Free energy of the three-state Potts antiferromagnet on a two-dimensional net with coordination 4 and 6

The infinite net has sites A, B and C in each cell (x,y). The bonds are A–A(0,1), A–B, A–C(1,−1), B–B(0,1), B–C, B–C(−1,0), B–C(0,−1), C–C(0,1) and their translates, where a bare letter means cell 0. Each site has one of the colours a, b, c, and δᵢⱼ is 1 for equal colours and 0 otherwise. The Boltzmann weight has a factor (2/3)^δᵢⱼ for each bond. Z sums these weights on a box of N sites with free boundaries. Bound p = lim (ln Z)/N, which is −βf per site.

Bounds are rounded outwards (lower ones down, upper ones up). Gaps and percentages come from the printed numbers.

The best product state found is uniform. By Gibbs–Bogoliubov, p is at least any state's entropy plus its mean log weight, here ln 3 + (8/9) ln(2/3), so p ≥ 0.7381.

Order the sites by y, then x, then letter, and write the weight as a product of one factor W per site, which depends on that site and on a few earlier ones, its shield. Summing over the last site turns its W into a number R(shield), and so on backwards, so each site multiplies Z by between min R and max R. Moving a positive factor from some sites in one W to their translates in another leaves p unchanged, and can make R more even. Each site is numbered 0, and its shield 1, 2, … is the first k of its list, but always includes those before the semicolon, with which it interacts.
A: C(1,−1), A(0,−1); C(0,−1), C(−1,0), B(0,−1), B(1,−1), C(2,−1), A(−1,0)
B: A, C(−1,0), C(0,−1), B(0,−1); C(1,−1), B(1,−1), A(−1,0), B(−1,0)
C: B, C(0,−1); C(1,−1), B(1,−1), A(−1,0), C(−1,0), A, C(2,−1)
Shield states are listed up to permuting the colours.

With nothing moved, only the sites that interact with site 0 matter.
A: W = (2/3)^(δ₀₁ + δ₀₂), so R(aa) = 4/9 + 2 = 22/9, R(ab) = 2×2/3 + 1 = 7/3.
B: W = (2/3)^(δ₀₁ + δ₀₂ + δ₀₃ + δ₀₄), so R(aaaa) = 16/81 + 2 = 178/81, R(aaab) = R(aaba) = R(abaa) = R(abbb) = 8/27 + 2/3 + 1 = 53/27, R(aabb) = R(abab) = R(abba) = 2×4/9 + 1 = 17/9, and otherwise R = 16/9.
C: W = (2/3)^(δ₀₁ + δ₀₂), so R(aa) = 4/9 + 2 = 22/9, R(ab) = 2×2/3 + 1 = 7/3.
Hence 7/3 × 16/9 × 7/3 ≤ e^(3p) ≤ 22/9 × 178/81 × 22/9, and 0.756 ≤ p ≤ 0.859.

At k = 2, move factors from 1,2 of C to 0,3 of B.
A: W = (2/3)^(δ₀₁ + δ₀₂), so R(aa) = 4/9 + 2 = 22/9, R(ab) = 2×2/3 + 1 = 7/3.
B: W = (2/3)^(δ₀₁ + δ₀₂ + δ₀₃ + δ₀₄) · (15/14)^δ₀₃, so R(aaaa) = 40/189 + 2 = 418/189, R(aaab) = R(abaa) = R(abbb) = 20/63 + 2/3 + 1 = 125/63, R(aaba) = 8/27 + 5/7 + 1 = 380/189, R(aabb) = R(abab) = R(abba) = 4/9 + 10/21 + 1 = 121/63, R(aabc) = R(abca) = R(abcb) = 4/9 + 5/7 + 2/3 = 115/63, R(abac) = R(abbc) = R(abcc) = 10/21 + 2×2/3 = 38/21.
C: W = (2/3)^(δ₀₁ + δ₀₂) · (14/15)^δ₁₂, so R(aa) = 56/135 + 2×14/15 = 308/135, R(ab) = 2×2/3 + 1 = 7/3.
Hence 7/3 × 38/21 × 308/135 ≤ e^(3p) ≤ 22/9 × 418/189 × 7/3, and 0.755 ≤ p ≤ 0.845.

At k = 4, move factors from 1,2 of B to 0,4 of A; 1,3 of B to 0,3 of A; 2,3 of B to 0,3 of C; 2,4 of B to 0,4 of C; 3,4 of B to 0,1 of C and 1,2 of C to 0,3 of B.
A: W = (2/3)^(δ₀₁ + δ₀₂) · (23/22)^δ₀₄ · (26/25)^δ₀₃, so R(aaaa) = 2.483, R(aaab) = 2.508, R(aaba) = 2.505, R(aabb) = 0.4444 + 1.0873 + 1 ≈ 2.532, R(aabc) = 2.530, R(abaa) = R(abbb) = 2.392, R(abab) = R(abba) = 0.693 + 0.697 + 1 = 2.390, R(abac) = R(abbc) = 2.405, R(abca) = R(abcb) = 2.404, R(abcc) = 2.421.
B: W = (2/3)^(δ₀₁ + δ₀₂ + δ₀₃ + δ₀₄) · (22/23)^δ₁₂ · (25/26)^(δ₁₃ + δ₂₃ + δ₃₄) · (23/24)^δ₂₄ · (22/21)^δ₀₃, so R(aaaa) = 1.798, R(aaab) = 1.748, R(aaba) = 1.828, R(aabb) = 1.757, R(aabc) = 1.731, R(abaa) = 1.828, R(abab) = 1.760, R(abac) = R(abbc) = R(abcc) = 0.448 + 2×0.641 = 1.730, R(abba) = 0.427 + 0.448 + 0.962 = 1.837, R(abbb) = 1.752, R(abca) = 1.810, R(abcb) = 1.734.
C: W = (2/3)^(δ₀₁ + δ₀₂) · (26/25)^(δ₀₁ + δ₀₃) · (24/23)^δ₀₄ · (21/22)^δ₁₂, so R(aaaa) = 0.4788 + 2×0.9545 ≈ 2.388, R(aaab) = 2.409, R(aaba) = 2.408, R(aabb) = 2.432, R(aabc) = 2.430, R(abaa) = 2.419, R(abab) = 2.417, R(abac) = 2.431, R(abba) = R(abbb) = 2.417, R(abbc) = R(abca) = 2.430, R(abcb) = 2.429, R(abcc) = 0.693 + 0.667 + 1.085 = 2.445.
Hence, rounding outwards, 2.390 × 1.729 × 2.387 ≤ e^(3p) ≤ 2.532 × 1.837 × 2.446, and 0.762 ≤ p ≤ 0.811.

At k = 5, move factors from 1,2 of B to 0,4 of A; 1,3 of B to 0,3 of A; 1,4 of B to 0,5 of A; 2,3 of B to 0,3 of C; 2,4 of B to 0,4 of C; 3,4 of B to 0,1 of C and 1,2 of C to 0,3 of B.
A: W = (2/3)^(δ₀₁ + δ₀₂) · (24/23)^(δ₀₄ + δ₀₅) · (27/26)^δ₀₃. The 41 sums run from R(abaab) = 0.722 + 0.696 + 1 = 2.418 to R(aabbb) = 0.444 + 1.131 + 1 = 2.575.
B: W = (2/3)^(δ₀₁ + δ₀₂ + δ₀₃ + δ₀₄) · (23/24)^(δ₁₂ + δ₁₄ + δ₂₄) · (26/27)^(δ₁₃ + δ₂₃ + δ₃₄) · (25/24)^δ₀₃. The 41 sums run from R(abaca) = 0.446 + 2×0.642 = 1.730 to R(aabba) = 0.410 + 0.427 + 0.923 = 1.760.
C: W = (2/3)^(δ₀₁ + δ₀₂) · (27/26)^(δ₀₁ + δ₀₃) · (24/23)^δ₀₄ · (24/25)^δ₁₂. The 41 sums run from R(aaaaa) = 0.480 + 2×0.960 = 2.400 to R(aabba) = 0.443 + 1.040 + 0.960 = 2.443.
Hence, rounding outwards, 2.418 × 1.729 × 2.400 ≤ e^(3p) ≤ 2.576 × 1.761 × 2.444, and 0.768 ≤ p ≤ 0.802.

Next, arbitrary moved factors are optimized for each side separately, the lower one by a local search. The upper bound is then the Markov entropy decomposition, which replaces the entropy per site by that of a site given its shield. Gaps are relative to Δ = p − 0.7382, the gain over uniformly random states, which is 0.0440 at the midpoint of the best bounds.
k | shield states | p ≥ | p ≤ | gap/Δ | time
2 | 18 | 0.760 | 0.820 | 136% | 0.05 s
3 | 24 | 0.760 | 0.820 | 136% | 0.05 s
4 | 42 | 0.767 | 0.805 | 86% | 0.07 s
5 | 123 | 0.7770 | 0.7870 | 23% | 0.1 s
6 | 366 | 0.7792 | 0.7857 | 15% | 0.1 s
7 | 1,095 | 0.7800 | 0.7848 | 11% | 0.8 s
8 | 3,282 | 0.7802 | 0.7842 | 9.1% | 5 s

Adding B(0,−1) for A, C(1,−1) for B and A(−1,0) for C at k = 5 divides the gap by 3.8, while adding C(0,−1) for A and C(1,−1) for C at k = 3 doesn't change it to the digits shown. The Bethe approximation, 0.7845, lies 0.68% of Δ above the best upper bound. At k = 6, the upper bound is 0.859 with nothing moved, no better with one-site factors, 0.7885 with pairs, 0.7858 with triples and 0.7857 with four-site factors, as with all factors.

The local distribution that attains the k = 8 upper bound has, uncertified, ⟨δᵢⱼ⟩ = 0.250, against 0.333 in the product state. With the weight (2/3)^(δᵢⱼ) changed to w^(δᵢⱼ), the bounds on p are these.
w | product state ≥ | k = 6 ≥ | k = 6 ≤
1/3 | 0.209 | 0.368 | 0.449
1/2 | 0.482 | 0.591 | 0.619
3/5 | 0.644 | 0.707 | 0.720
2/3 | 0.738 | 0.7792 | 0.7857
3/4 | 0.842 | 0.8644 | 0.8670
4/5 | 0.900 | 0.9135 | 0.9148
7/8 | 0.979 | 0.98486 | 0.98515